A spin glass with unequal bonds on the square lattice, repeating every 16 sites

The infinite square lattice consists of the integer points (x, y), with metric R² = x² + y². Spins σ = ±1 have H = −Σ J σσ′, with bonds on the pairs at R² = 1. The couplings have periods (4,0) and (0,4). Counting x from 0 along each row, the rows y = 0 to 3 of a cell are abcd, efgh, ijkl, mnop. Two letters name a bond, which may cross into the next cell. Unless listed, J = 1.

Sample 1: J = −1 on bc, dh, im; J = −2 on ae, bf, cg, op; J = 2 on ab, cd, ei, gk, ko; J = −3 on kl; J = 3 on fg, fj, gh, hl, il, jk, mn.
Sample 2: J = −1 on ab, ae, bn, cd, gh, jk, ko, no; J = −2 on bf, ef; J = 2 on bc, dp, im; J = −3 on ad, op; J = 3 on am, dh, eh, fj, jn.
Sample 3: J = −1 on ad, bn, dh, mp, op; J = −2 on ef, eh, ei; J = 2 on ae, dp, fg, gh, hl, il, no; J = −3 on bf, cg; J = 3 on ab, gk.
Sample 4: J = −1 on ab, ae, bn, ei, hl, il, im; J = −2 on fg; J = 2 on ij, jk, no; J = −3 on bf, ef; J = 3 on cd, dh, fj, gh.

Bound each sample's ground-state energy per cell, E₀, over all configurations of the infinite lattice.

Per cell, E = −S + 2W, where S is the sum of the strengths |J|, and W is that sum over the broken (positive) terms. A loop with a negative product of J is frustrated: it must break a bond. If such loops are weighted so that those through each term add to at most its strength, their total weight is at most W. Those tried here repeat no letter, and loops must close in the infinite lattice.

Sample 1 has S = 57. Its shortest candidates have 4 terms (bcgf, bcon, cdpo, ghlk, ijnm, ilpm), and the best weights give W ≥ 5. Breaking bc, dp, gk, im in every cell would pay for these, but gives adcopm no break. Allowing up to 6, 8 terms (24, 82 candidates) gives 20/3, 7.
The certificate puts weight 2 on ghlk; 1 on bcgf, ijnm, adcopm, fghlkj, bfgcdpon. So E₀ ≥ −57 + 2·7 = −43.
Setting σ = −1 only on a, b, c, d, and reversing all spins with each step of (0,4), breaks bc, im, kl, op, so W = 7 and E₀ = −43. The shortest loops proved 71% of W. A ground state can break terms with spare strength only at zero density, and here these are ab, ae, dh, ef, eh, ei, fj, il, jk, ko, lp, mn.

Sample 2 has S = 51. Its shortest candidates have 4 terms (adpm, bcgf, efji, fgkj, ghlk, jkon), and the best weights give W ≥ 5. Breaking cg, ei, gk, ko, mp in every cell would pay for these, but gives adplim no break. Allowing up to 6 terms (22 candidates) gives 6.
The certificate puts weight 1 on adpm, bcgf, efji, ghlk, jkon, adplim. So E₀ ≥ −51 + 2·6 = −39.
Setting σ = −1 only on b, c, e, o, and reversing all spins with each step of (4,0), breaks cg, ei, gh, il, jk, mp, so W = 6 and E₀ = −39. The shortest loops proved 83% of W. Strength is spare on ab, ad, ae, am, bc, bf, bn, cd, co, dh, ef, eh, fj, im, jn, mn, op.

Sample 3 has S = 50. Its shortest candidates have 4 terms (abnm, adhe, bcon, cdpo, ilpm, klpo), and the best weights give W ≥ 4.
The certificate puts weight 1 on abnm, adhe, cdpo, ilpm. So E₀ ≥ −50 + 2·4 = −42.
Setting σ = −1 only on a, b, c, d, e, p breaks ad, am, co, lp, so W = 4 and E₀ = −42. Strength is spare on ab, ae, bc, bf, cg, dp, ef, eh, ei, fg, fj, gh, gk, hl, ij, il, jk, jn, kl, ko, no.

Sample 4 has S = 48. Its shortest candidates have 4 terms (adhe, bcon, ehli, fgkj, ghlk, ijnm), and the best weights give W ≥ 4.
The certificate puts weight 1 on bcon, ehli, fgkj, ijnm. So E₀ ≥ −48 + 2·4 = −40.
Setting σ = −1 only on b, c, d, e, g, h, m, and reversing all spins with each step of (4,0) or (0,4), breaks bn, eh, gk, mn, so W = 4 and E₀ = −40. Strength is spare on ab, ad, ae, am, bf, cd, cg, dh, dp, ef, fg, fj, gh, ij, jk, kl, ko, lp, mp, no, op.

All this took 0.2 s, with the cell's loops already listed.